Periodic minorants for the fluxonium potential 0.5φ² + cos φ − 0.5 cos 2φ

A Josephson junction shunted by an inductor, at half a flux quantum, has H = 4n² + V in units of its charging energy, with V = 0.5φ² + cos φ − 0.5 cos 2φ. Here n = −i d/dφ, and φ runs over the whole line. Bound the two lowest levels, E₀ and E₁.

Bounds, including those on π² and E₁ − E₀, are rounded outwards (lower ones down, upper ones up). Gaps come from the printed numbers.

Replacing the cosines by −1.5 leaves an oscillator of frequency √8, so E₀ ≥ −0.09 and E₁ ≥ 2.74. To do better, take a whole number M, put z = cos(φ/M), and keep the first J of the positive terms in φ² = M²[2(1 − z) + (1/3)(1 − z)² + (4/45)(1 − z)³ + …], for |φ| ≤ πM. Neumann cuts at ±πM only lower the levels, so in each parity the lesser of the inner level and the least V outside is a lower bound. With M = 2, V > 18.1 outside, as π² > 9.8, and J = 1 gives V ≥ −4z⁴ + 6z² − 4z + 2.5 inside. The inner problem's lowest even and odd states ψ have the sign of a factor G, so μₜ = ∫zᵗGψ dφ are moments of a positive measure (Handy and Bessis). Write (H − E)Gh(z) = GR, with primes for d/dz. Then ∫GRψ dφ = 0 is their recursion.
For E₀, with G = 1 and μ₀ = 1:
  R = (z² − 1)h″ + zh′ + (−4z⁴ + 6z² − 4z + 2.5 − E)h
  −4μₜ₊₄ + 6μₜ₊₂ − 4μₜ₊₁ + [0.5(2t² + 5) − E]μₜ − t(t − 1)μₜ₋₂ = 0
  μ₄ = 0.625 − 0.25E − μ₁ + 1.5μ₂
  μ₅ = 0.875μ₁ − 0.25Eμ₁ − μ₂ + 1.5μ₃
  μ₆ = (7 − 6E − 24μ₁ + 62μ₂ − 4Eμ₂ − 16μ₃)/16
At E = 1.73,
  h = z⁶ + 3z⁵ + 1.6z⁴ − 2.7z³ + 4.7z² + 18.4z + 12.27
  h′ = 6z⁵ + 15z⁴ + 6.4z³ − 8.1z² + 9.4z + 18.4
  h″ = 30z⁴ + 60z³ + 19.2z² − 16.2z + 9.4
  R = −4z¹⁰ − 12z⁹ − 0.4z⁸ + 24.8z⁷ + 15.57z⁶ − 18.89z⁵ − 13.248z⁴ + 5.221z³ + 3.239z² − 0.312z + 0.0479
R is positive for −1 < z < 1. As h > 0 too, the local energy E + R/h exceeds E, and E₀ > 1.73 (Barta).
For E₁, with G = sin(φ/4) and μ₀ = 1:
  R = (z² − 1)h″ + (2z + 1)h′ + (−4z⁴ + 6z² − 4z + 2.75 − E)h
  −4μₜ₊₄ + 6μₜ₊₂ − 4μₜ₊₁ + [0.25(4t² + 4t + 11) − E]μₜ + tμₜ₋₁ − t(t − 1)μₜ₋₂ = 0
  μ₄ = (11 − 4E − 16μ₁ + 24μ₂)/16
  μ₅ = (4 + 19μ₁ − 4Eμ₁ − 16μ₂ + 24μ₃)/16
  μ₆ = (17 − 12E − 32μ₁ + 142μ₂ − 8Eμ₂ − 32μ₃)/32
At E = 3.606,
  h = z⁶ + 4z⁵ + 1.4z⁴ − 6.1z³ + 5.8z² + 29.4z + 20.67
  h′ = 6z⁵ + 20z⁴ + 5.6z³ − 18.3z² + 11.6z + 29.4
  h″ = 30z⁴ + 80z³ + 16.8z² − 36.6z + 11.6
  R = −4z¹⁰ − 16z⁹ + 0.4z⁸ + 44.4z⁷ + 10.344z⁶ − 37.224z⁵ − 6.6784z⁴ + 10.8216z³ + 1.1552z² − 0.8464z + 0.10648
R is positive for −1 < z < 1, with minimum 0.036 at z ≈ 0.143. Also h > 0, so E₁ > 3.606.

The table has the best bounds found for other M and J too, each with an exactly checked h. Diagonalization guides the choice of M, E and the highest moment, and the times leave out the lower orders run first. The gap is from E₀'s lower bound to its best upper bound, which is given below, relative to E₁ − E₀ ≈ 2.24.

M | J | highest moment in either parity | E₀ ≥ | E₁ ≥ | gap | seconds
2 | 1 | 12 | 1.73 | 3.61 | 0.051 | 0.2
2 | 2 | 16 | 1.821 | 3.95 | 0.010 | 0.2
3 | 1 | 20 | 1.799 | 3.88 | 0.020 | 0.4
3 | 3 | 24 | 1.84304 | 4.0807 | 3.7×10⁻⁴ | 0.5
4 | 4 | 32 | 1.843842 | 4.08602 | 1.0×10⁻⁵ | 2
5 | 8 | 40 | 1.843864931 | 4.08619963 | 1.7×10⁻⁸ | 3

For M = 3 and J = 3 the potential is −16z⁶ + 24z⁴ + 3.6z³ − 6.3z² − 16.2z + 11.4. Moments up to z⁸, z¹², z¹⁶, z²⁰ and z²⁴ give E₀ ≥ 1.37, 1.780, 1.8407, 1.84301 and 1.84304.

From above, a Gaussian of variance v, and φ times it, have the energies
  1/v + 0.5v + exp(−0.5v) − 0.5 exp(−2v)
  3/v + 1.5v + (1 − v) exp(−0.5v) − 0.5(1 − 4v) exp(−2v)

oscillator states of each parity | v | E₀ ≤ | E₁ ≤
1 | 2 | 1.859 | 4.20
4 | 1 | 1.843929 | 4.08676
12 | 0.7 | 1.843864970 | 4.08619980
45 | 0.6 | 1.843864970 | 4.08619980

So the best bounds put the transition energy E₁ − E₀ in [2.242334660, 2.242334869].